Temple's bound by hand for the lowest S level of charges −3, −1, +6 with masses 3, 2, 20

Particles 1, 2 and 3 have charges −3, −1, +6 and masses 3, 2, 20, and move in continuous space. With ħ = 1,
H = p₁²/6 + p₂²/4 + p₃²/40 − 18/r₁ − 6/r₂ + 3/r₁₂,
where r₁ and r₂ are measured from particle 3 and p₃ = −p₁ − p₂.
The S sector has L = 0 and even parity. Its continuum starts at E∞ = −422.60869565…, the 1s energy of the pair (1, 3), whose reduced mass is about 2.609. Enclose its lowest level E₁ with a single exponential, relative to the binding energy B = E∞ − E₁.

Bounds are rounded outwards (lower ones down, upper ones up). Gaps and the final percentages come from the printed numbers.

Removing the recoil. Particle 3's kinetic energy and a share of particle 1's attraction form a hydrogenic problem, so p₃²/40 − 2.35/r₁ ≥ −20 × 2.35²/2. That leaves an atom with a fixed centre:
H ≥ H′ = p₁²/6 + p₂²/4 − 15.65/r₁ − 6/r₂ + 3/r₁₂ − 55.225

The next level. Removing the positive term 3/r₁₂ lowers the first levels to −458.6087… (1s1s), −431.6087… (1s2s), −426.6087… (1s3s) and −424.8587… (1s4s). On 1s1s, 1s2s and 1s3s, r₁₂ has the matrix D ≈ [0.130128, −0.0455281, −0.0197680; −0.0455281, 0.501322, −0.153887; −0.0197680, −0.153887, 1.12559], and by Cauchy–Schwarz 1/r₁₂ is at least the operator that is D⁻¹ on them and 0 elsewhere (Bazley's projection). Adding 3D⁻¹ to their energies gives [−434.5967, 2.4113, 0.7514; 2.4113, −425.1202, 0.9294; 0.7514, 0.9294, −423.8032], with eigenvalues −435.198, −425.304 and −423.018. 1s4s and the higher states stay put, so, rounding down, E₂ ≥ −425.31. With no level in between, (H − E₁)(H + 425.31) ≥ 0, which is Temple's E₁ ≥ ⟨H⟩ − σ²/(−425.31 − ⟨H⟩) for a state with ⟨H⟩ < −425.31 and variance σ².

An uncorrelated function. Take φ = exp(−47r₁ − 2r₂), with θᵢ the angle at particle i:
Hφ/φ ≈ −424.4917 + 1/(60r₁) − 4.9/r₂ + 3/r₁₂ − 4.7 cos θ₃.
Here ⟨1/r₁⟩ = 47, ⟨1/r₂⟩ = 2, ⟨1/r₁₂⟩ ≈ 1.9935 and ⟨cos θ₃⟩ = 0, so ⟨H⟩ ≈ −424.4917 + 0.7833 − 9.8000 + 5.9805 = −427.5279, which rounds up to −427.527. Also ⟨1/r₁₂²⟩ ≈ 7.8597, ⟨1/r₁²⟩ = 4418, ⟨1/(r₁r₁₂)⟩ = 225318/2401, ⟨1/r₂²⟩ = 8, ⟨1/(r₂r₁₂)⟩ = 18048/2401, ⟨cos² θ₃⟩ = 1/3 and ⟨cos θ₃/r₁₂⟩ = 8836/117649. The covariances of 1/r₁, 1/r₂, 1/r₁₂ and cos θ₃ are
[2210, 0, 0.149, 0; 0, 4.00, 3.53, 0; 0.149, 3.53, 3.89, 0.0751; 0, 0, 0.0751, 0.333].
Weighted by the coefficients in Hφ/φ, the diagonal gives 0.6 + 96.0 + 35.0 + 7.4 and the cross terms −105.9, so σ² ≈ 33.1. Subtracting 33.1/2.217 gives −442.46 ≤ E₁ ≤ −427.527.

A correlated function. Take φ = exp(−47r₁ − 1.5r₂ − 0.2r₁₂):
Hφ/φ ≈ −424.027 + 1/(60r₁) − 5.175/r₂ + 19/(6r₁₂) − (47/15) cos θ₁ − 0.15 cos θ₂ − 3.525 cos θ₃.
Here ⟨1/r₁⟩ ≈ 47.006, ⟨1/r₂⟩ ≈ 1.6995, ⟨1/r₁₂⟩ ≈ 1.6964, ⟨cos θ₁⟩ ≈ 0.031838, ⟨cos θ₂⟩ ≈ 0.99761 and ⟨cos θ₃⟩ ≈ 0.0042451, so ⟨H⟩ ≈ −424.027 + 0.783 − 8.795 + 5.372 − 0.100 − 0.150 − 0.015 = −426.932, which rounds up to −426.93. The covariances of 1/r₁, 1/r₂, 1/r₁₂, cos θ₁, cos θ₂ and cos θ₃ are
[2209.4, 0.011055, 0.082910, −0.49796, 0.055273, −0.066395; 0.011055, 2.8823, 2.5978, 0.055273, −0.015084, −6.4187e-5; 0.082910, 2.5978, 2.8332, −4.7432e-4, −0.014862, 0.055273; −0.49796, 0.055273, −4.7432e-4, 0.33316, −3.1621e-4, −0.33197; 0.055273, −0.015084, −0.014862, −3.1621e-4, 2.8587e-4, −3.2094e-4; −0.066395, −6.4187e-5, 0.055273, −0.33197, −3.2094e-4, 0.33336].
Weighted by the coefficients in Hφ/φ, the diagonal gives 0.61 + 77.19 + 28.41 + 3.27 + 0.000006 + 4.14 and the cross terms −91.85, so σ² ≈ 21.77. Subtracting 21.77/1.62 gives −440.37 ≤ E₁ ≤ −426.93.

For scale, a separate calculation with 111 Hylleraas terms gives −431.2761 ≤ E₁ ≤ −431.2698, whose upper end gives B ≈ 8.66. These are several choices of exp(−αr₁ − βr₂ + γr₁₂), some tuned on a coarse grid:
choice | α, β, γ | E₁ ≤ | σ² | E₁ ≥ | gap/B
hydrogenic | 46.9565…, 10.9090…, 0 | −424.71 | 798 | none, as ⟨H⟩ > −425.31 | –
tuned for ⟨H⟩ at γ = 0 | 47, 6, 0 | −431.14 | 158.4 | −458.31 | 3.1
tuned for Temple at γ = 0 | 47, 2, 0 | −427.527 | 33.1 | −442.46 | 1.7
tuned for ⟨H⟩ | 47, 5.5, −0.35 | −431.18 | 149.7 | −456.69 | 2.9
tuned for Temple | 47, 1.5, −0.2 | −426.93 | 21.77 | −440.37 | 1.6
exact cusps | 46.9565…, 10.9090…, 3.6 | −427.23 | 2100 | −1521 | 130

One more term, ψ = (1 + t f) exp(−47r₁ − 1.5r₂ − 0.2r₁₂), with t chosen for the lower bound:
f | t | E₁ ≤ | σ² | E₁ ≥ | gap/B
(r₁ − r₂)² | −0.021 | −427.005 | 21.958 | −439.96 | 1.5
r₁r₂ | 0.038 | −426.9288 | 21.2567 | −440.06 | 1.5
r₁ | 0.046 | −426.931 | 21.1 | −439.95 | 1.5
r₂² | −0.098 | −427.282 | 25.1 | −440.02 | 1.5
The table leaves out f = r₁₂, r₁₂², r₁r₂ cos θ₃, r₂ and (r₁₂ − r₂), each of which removes under 3% of the lower bound's error. For f = r₁, in Lehmann's form, E₁ ≥ −425.31 + ‖(H + 425.31)ψ‖²/⟨ψ|H + 425.31|ψ⟩ ≈ −425.31 − (24.40 − 28.00t + 323.8t²)/(1.621 + 0.1229t − 0.1888t²), which at t = 0.046 is at least −439.95.

Measured from −431.2698, that function's upper bound is 50% of B higher and its lower bound 100.2% lower, against 320% without repulsion. Bazley's small matrix itself gives E₁ ≥ −435.20, which is 45% lower, and so beats every Temple bound from these one- and two-term functions.